Four protons and four neutrons in the 0d5/2 shell with J = 0 and J = 1 pairing: bounds on the lowest T = 0 level

Four protons and four neutrons occupy one j = 5/2 orbit, a finite basis of 12 states, as in the simplest model of ²⁴Mg on a ¹⁶O core. In MeV,
H = −n₀ − n₁,
where n_J counts the pairs of angular momentum J = 0, …, 5 (isospin 1 for even J, 0 for odd). Bound E, the lowest of the 13 levels with isospin T = 0 and any total spin I.

After allowing for any numerical error, bounds are rounded outwards (lower ones down, upper ones up). Gaps and percentages come from the printed numbers.

⟨H⟩ depends only on the mean n_J ≥ 0, so minimizing it under any conditions that every state obeys bounds E from below. There are 8·7/2 = 28 pairs, so E ≥ 28·(−1) = −28. Written as a sum over pairs, T² fixes Y = n₀ + n₂ + n₄ at T(T + 1)/2 + 3·8·6/8 = 18. These sum rules still give −28.000, at n₀ = 18 and n₁ = 10.

The square of the rank-k multipole operator (k = 1, …, 5) can't be negative. Recoupled into pairs, it is G_k = 8 + 2 Σ R_k(J) n_J ≥ 0, with R_k(J) = −6(−1)^J{5/2 5/2 J; 5/2 5/2 k} (a 6j symbol). The isovector one (k ≥ 1) is G′_k = 24 + 2 (Σ_(J even) − 3 Σ_(J odd)) R_k(J) n_J ≥ 0. The four holes form pairs too. In a channel of w = 2J + 1 (singlet) or 3(2J + 1) (triplet) states, reordering the operators counts h_J = n_J + w(1 − 2·8/12) ≥ 0 of them, so n₀ ≥ 1, n₁ ≥ 1, n₂ ≥ 5, n₃ ≥ 7/3, n₄ ≥ 9 and n₅ ≥ 11/3. The SO(5) quasi-spin Casimir gives n₀ = [(8 − v)(10 − v)/4 + t(t + 1)]/6 at seniority v and reduced isospin t. State counting allows (v, t) = (0, 0), (2, 1) and (4, 0), with n₀ = 10/3, 7/3 and 1, so n₀ ≤ 10/3.

Of these 17 inequalities the minimum violates nine. Each step imposes the violated one that raises the bound most. Only the closest runners-up are named, and bounds come from the unrounded minima.
1. G′₅ = 24 − (462 n₀ + 990 n₁ + 165 n₂ + 165 n₃ + 11 n₄ + 3 n₅)/231 is −384/7 there. Imposing G′₅ ≥ 0 gives E ≥ −11.788, at n₀ ≈ 11.79, n₄ ≈ 6.21 and n₅ = 10. In its place, G₁ (which was −46) would give −12.000, n₀ ≤ 10/3 would give −13.334 and G₃ (which was −34) would give −15.879.
2. Imposing n₀ ≤ 10/3 gives E ≥ −7.197, at n₀ = 10/3, n₁ ≈ 3.86, n₄ = 44/3 and n₅ ≈ 6.14. In its place, G₅ (which was −16) would give −8.486, G₃ (which was −19) would give −8.739 and G′₁ (which was −41) would give −9.699.
3. G₃ = 8 − (210 n₀ + 66 n₁ − 87 n₂ − 79 n₃ + 95 n₄ − 25 n₅)/105 is −12.9 there. Imposing G₃ ≥ 0 gives E ≥ −6.119, at n₀ = 10/3, n₁ ≈ 2.79, n₂ ≈ 6.91, n₄ ≈ 7.76 and n₅ ≈ 7.21. In its place, n₂ ≥ 5 would give −6.417.
4. Imposing n₄ ≥ 9 gives E ≥ −5.734, at n₀ = 10/3, n₁ = 12/5, n₂ = 17/3, n₃ ≈ 3.53, n₄ = 9 and n₅ = 110/27. In its place, n₃ ≥ 7/3 would give −5.864.
5. G₁ = 8 − (70 n₀ + 62 n₁ + 46 n₂ + 22 n₃ − 10 n₄ − 50 n₅)/35 is −4.19 there. Imposing G₁ ≥ 0 gives E ≥ −5.692, at n₀ = 13/5, n₁ ≈ 3.09, n₂ = 32/5, n₃ ≈ 0.658, n₄ = 9 and n₅ ≈ 6.25.
6. Imposing n₃ ≥ 7/3 gives E ≥ −5.149, at n₀ ≈ 3.28, n₁ ≈ 1.87, n₂ ≈ 5.72, n₃ = 7/3, n₄ = 9 and n₅ ≈ 5.80. In its place, G′₂ (which was −2.5) would give −5.572.
Now all 17 hold, and G′₅ and n₀ ≤ 10/3 are no longer tight. The linear program's multipliers give a certificate, in which no term after the first is negative in this sector. Using Σ n_J = 28,
H = −4000/777 + (11/37) G₃ + (16/111) h₄ + (103/444) G₁ + (12/37) h₃ + (358/777) (Y − 18) ≥ −4000/777.
Leaving out one group at a time, the linear program falls to −6.034 without the odd-rank G_k and to −5.715 without the hole pairs, and can spare seniority, the G′_k or the even-rank G_k.

Trial states in this sector bound E from above. The one of seniority 0, with n_J ≈ 3.33, 1.43, 5.24, 3.33, 9.43, 5.24, gives E ≤ −4.761. The best T = 0 vector in 29 determinants (10 ms), with n_J ≈ 3.20, 1.69, 5.65, 2.75, 9.15, 5.56, gives E ≤ −4.894. The best vector's excess of 0.255 MeV over −5.149 comes from the certificate's terms (multiplier times value in the unrounded state), led by (12/37)·0.416 for h₃ (53%), (11/37)·0.325 for G₃ (38%) and (16/111)·0.151 for h₄ (9%).

For O of the form a†a†a† (T1) or a†a†a (T2), the three-body terms of O†O + OO† ≥ 0 cancel, which leaves 25 matrix conditions on the n_J, of size ≤ 6. Step 6 violates nine, above all T2 at rank 1/2 and isospin 1/2. That one implies −113 n₀ − 126 n₁ + 149 n₂ + 204 n₃ − 85 n₄ − 4 n₅ ≥ 0, where step 6 has −66, and this cut alone gives −5.003. With all 25, a minimum (uncertified) has n_J ≈ 3.17, 1.74, 5.73, 2.65, 9.10, 5.61.
conditions | E ≥ | gap | time
sum rules | −28.000 | 1020% | <1 ms
linear program | −5.149 | 11% | 2 ms
+ T1 | −5.149 | 11% | 20 ms
+ T2 | −4.914 | 0.88% | 50 ms
Gaps to the upper bound are shares of the 2.265 MeV of binding below −2.629, the mean energy of all T = 0 states. So −4.914 ≤ E ≤ −4.894 MeV, with the lower bound from the T2 row, whose own certificate isn't printed.

With four protons, other numbers of neutrons and the least isospin that each allows, the two lower bounds and the upper one are:
neutrons | levels | linear program | + T1, T2 | E ≤
2 | 23 | −4.05 | −3.53 | −3.50
3 | 24 | −4.58 | −4.19 | −3.69
4 | 13 | −5.15 | −4.92 | −4.89
5 | 9 | −5.06 | −4.91 | −4.44
6 | 3 | −5.00 | −5.00 | −4.99
The second difference E(3) + E(5) − 2E(4) is therefore between 0.68 and 1.71 MeV. So E(4) lies below the mean of its neighbours.